Choosing moments to bound the energy of a C₁₂H₁₂ non-Kekulé diradical with one square in the Pariser–Parr–Pople model

The molecule is C₁₂H₁₂, with the SMILES [CH2]C=C(C(=C)C=C)C1=CC([CH2])=C1. Its 12 carbons, numbered in that order, have one π orbital each, and the 12 bonds are 1–2–3–4–5, 6–7, 8–9–10–11, 3–8, 4–6, 8–12 and 10–12. The Hamiltonian is H = −t Σ hᵢⱼ + U Σ nᵢ↑nᵢ↓ + Σ Vᵢⱼ(nᵢ − 1)(nⱼ − 1), where hᵢⱼ = Σσ (c†ᵢσ cⱼσ + h.c.) hops along a bond. Here t = 2.4 eV and U = 8 eV. The geometry is idealized as flat, with bonds of 1.4 Å, regular rings, radial bonds from the rings and 120° angles in the chains; 1–2–3–4, 2–3–4–5, 2–3–8–9 and 3–4–6–7 are trans. The last sum has each pair of atoms once. At r Å apart, Vᵢⱼ is the screened form U/(2√(1 + 0.6117r²)) rounded to 0.01 eV, which at the shortest distances gives 2.70 eV at 1.40 Å, 2.17 eV at 1.98 Å and 1.87 eV at 2.42 Å.

E₀ is the lowest energy of this finite lattice model with 12 π electrons. Which of 11 families of constraints raise a lower bound on it most cheaply?

Bounds are rounded outwards (lower ones down, upper ones up). Unless stated otherwise, gaps and percentages come from the printed numbers.

The Hückel levels are ±5.678, ±4.558, ±3.186, ±1.915, ±1.513 and 0 (twice) eV, so 12 free electrons leave an open shell, with two in the two orbitals at 0 eV, at a total of −33.70 eV. With the interaction, the best determinant found, with Sᶻ = 1, gives E₀ ≤ −19.470 eV, and a Lanczos vector of spin 1 over 853,776 determinants gives E₀ ≤ −21.402 eV. Their difference, 1.932 eV, serves as the correlation energy.

A ground state makes the matrix ⟨A†B⟩ positive semidefinite for A, B in any list of operators, and has ⟨A†(Σnᵢ − 12)⟩ = 0, so the least ⟨H⟩ under these conditions is a lower bound. The first list has 1, cᵢσ, nᵢ, nᵢ↑nᵢ↓, cᵢ↑cᵢ↓, the spins Sᵢ and their adjoints. Averaging over spin rotations and particle–hole conjugation leaves 311 unknown moments, and the bound is −33.700 eV, which up to rounding is no better than dropping the interaction. No state has the optimal moments found. They make atom 6 empty, single and double with probabilities p₀ = 0.000, p₁ = 1.000 and p₂ = 0.000, for which Cauchy–Schwarz limits √(⟨h₄₆⟩² + ⟨h₆₇⟩²) to √(8p₁)(√p₀ + √p₂) = 0.00, yet they have √(0.812² + 1.822²) = 1.99.

At atom 3 the equations of motion are
  [c₃↑, H] = −2.4c₂↑ − 2.4c₄↑ − 2.4c₈↑ + 8n₃↓c₃↑ + φc₃↑,
  [n₃↓c₃↑, H] = 8n₃↓c₃↑ + φn₃↓c₃↑ − 2.4(n₃↓c₂↑ − S⁻₃c₂↓ + c†₂↓c₃↑c₃↓) − 2.4(n₃↓c₄↑ − S⁻₃c₄↓ + c†₄↓c₃↑c₃↓) − 2.4(n₃↓c₈↑ − S⁻₃c₈↓ + c†₈↓c₃↑c₃↓),
where φ = 2.7(n₂ − 1) + 2.7(n₄ − 1) + 2.7(n₈ − 1) + 1.87(n₁ − 1) + … is the potential of the other atoms.
They suggest some of these 11 candidates, each taken together with adjoints, spin-rotated images and i ↔ j:
- Hubbard operators: nᵢ↓cᵢ↑ on the 12 atoms
- hops: Σσ c†ᵢσ cⱼσ on the 12 bonds
- singlet pairs: cᵢ↑cⱼ↓ − cᵢ↓cⱼ↑ on the 12 bonds
- spin-dressed electrons: Sᶻᵢcⱼ↑ + S⁻ᵢcⱼ↓ on the 12 bonds
- pair-dressed holes: c†ⱼ↓cᵢ↑cᵢ↓ on the 12 bonds
- spin-3/2 operators: S⁺ᵢcⱼ↓ on the 12 bonds
- spin twists: Sᵢ×Sⱼ on the 12 bonds
- distant spin dressings: Sᶻᵢcₖ↑ + S⁻ᵢcₖ↓ on the 14 pairs i, k two bonds apart
- distant pairs: cᵢσ cₖσ′ on the 14 pairs i, k two bonds apart
- two-site density matrices: ρ ⪰ 0 on the 12 bonds
- three-site density matrices: ρ ⪰ 0 on the 16 connected triples

Each round tries every candidate left. The table gives the share of the remaining gap that it closes, and in brackets the moments that it adds. Of those that close at least 2% and a third of the round's largest share, the best per added moment is kept. A row ends when its family is kept. We stop after six rounds. Figures for sets whose bounds aren't printed use unrounded values.

candidate | round 1 | round 2 | round 3 | round 4 | round 5 | round 6
Hubbard operators | 77% (97) | 66% (85)
hops | 46% (252) | 26% (252) | 13% (252) | 31% (252)
singlet pairs | 45% (66) | 18% (66) | 0% (66) | 1% (66) | 4% (50) | 5% (50)
spin-dressed electrons | 0% (248) | 42% (236) | 44% (356)
pair-dressed holes | 47% (220) | 20% (220) | 7% (340) | 4% (572) | 14% (540) | 10% (540)
spin-3/2 operators | 0% (160) | 8% (148) | 0% (148) | 7% (100) | 16% (100)
spin twists | 0% (66) | 14% (66) | 0% (66) | 3% (66) | 8% (66) | 0% (66)
distant spin dressings | 0% (302) | 10% (302) | 27% (434) | 16% (706) | 34% (674) | 21% (638)
distant pairs | 0% (350) | 5% (350) | 0% (322) | 4% (322) | 15% (288) | 2% (288)
two-site density matrices | 35% (12)
three-site density matrices | 65% (584) | 45% (572) | 28% (544) | 27% (464) | 38% (400) | 26% (400)

round | added | moments | largest block | seconds for the kept set | E₀ ≥ | gap/correlation energy
1 | two-site density matrices | 323 | 13 | 0.3 | −29.343 | 411%
2 | Hubbard operators | 408 | 24 | 0.3 | −24.119 | 141%
3 | spin-dressed electrons | 764 | 48 | 0.6 | −22.915 | 78%
4 | hops | 1016 | 48 | 1.1 | −22.443 | 54%
5 | spin-3/2 operators | 1116 | 48 | 1.4 | −22.272 | 45%
6 | three-site density matrices | 1516 | 48 | 4.6 | −22.046 | 33%

The spin-dressed electrons work together with the two-site density matrices: they raise the bound by under 0.001 eV in round 1, but by 3.301 eV in round 2. Once the Hubbard operators are in, the gain from three-site density matrices falls from 3.603 eV to 0.754 eV. Leaving one family out of the final set multiplies its gap by 1.00 (two-site density matrices), 1.38 (Hubbard operators), 2.1 (spin-dressed electrons), 1.72 (hops), 1.00 (spin-3/2 operators) and 1.35 (three-site density matrices).

Here are some uncertified moments of the optima found, beside the trial state's. Spin correlations are left out where the energy needn't fix them yet.

moment | round 1 | round 2 | round 6 | trial state
⟨n₁↑n₁↓⟩ | 0.077 | 0.105 | 0.119 | 0.123
⟨n₂↑n₂↓⟩ | 0.077 | 0.152 | 0.153 | 0.158
⟨n₃↑n₃↓⟩ | 0.052 | 0.146 | 0.164 | 0.165
⟨n₄↑n₄↓⟩ | 0.055 | 0.163 | 0.169 | 0.174
⟨n₅↑n₅↓⟩ | 0.055 | 0.091 | 0.111 | 0.120
⟨h₁₂⟩ | 1.437 | 1.498 | 1.476 | 1.519
⟨h₂₃⟩ | 1.192 | 0.982 | 0.937 | 0.890
⟨h₃₄⟩ | 0.920 | 0.882 | 0.892 | 0.826
⟨h₃₈⟩ | 1.039 | 1.004 | 1.032 | 0.995
⟨h₄₅⟩ | 1.244 | 1.340 | 1.352 | 1.410
⟨S₁·S₂⟩ | – | – | −0.410 | −0.426
⟨S₂·S₃⟩ | – | – | −0.178 | −0.150
⟨S₃·S₄⟩ | – | – | −0.154 | −0.126
⟨S₃·S₈⟩ | – | – | −0.208 | −0.186

The mean occupations per one-electron orbital, each rounded on its own, are:

level | round 1 | round 2 | round 6 | trial state
−5.678 | 1.994 | 1.979 | 1.957 | 1.952
−4.558 | 1.974 | 1.967 | 1.941 | 1.932
−3.186 | 1.961 | 1.932 | 1.908 | 1.901
−1.915 | 1.993 | 1.837 | 1.851 | 1.836
−1.513 | 1.965 | 1.770 | 1.823 | 1.808
0.000 | 1.000 | 1.000 | 1.000 | 1.000
1.513 | 0.035 | 0.230 | 0.176 | 0.192
1.915 | 0.007 | 0.163 | 0.149 | 0.164
3.186 | 0.039 | 0.068 | 0.092 | 0.099
4.558 | 0.026 | 0.033 | 0.059 | 0.068
5.678 | 0.006 | 0.021 | 0.043 | 0.048

With the multipliers checked in interval arithmetic, the families kept give −22.046 ≤ E₀ ≤ −21.402 eV. For the plain Hubbard model on the same graph, in units of t, here is the bracket with the first list and Hubbard operators, and the share of it that one more family closes.

model | Hubbard, U = 1t | Hubbard, U = 2t | Hubbard, U = 4t
E₀ ≤ | −11.486 | −9.410 | −6.527
E₀ ≥ | −11.820 | −10.094 | −7.677
hops | 0% | 0% | 0%
singlet pairs | 0% | 0% | 0%
spin-dressed electrons | 62% | 61% | 58%
pair-dressed holes | 9% | 8% | 6%
spin-3/2 operators | 0% | 0% | 0%
spin twists | 0% | 0% | 0%
distant spin dressings | 51% | 44% | 36%
distant pairs | 0% | 0% | 0%
two-site density matrices | 0% | 0% | 0%
three-site density matrices | 25% | 27% | 31%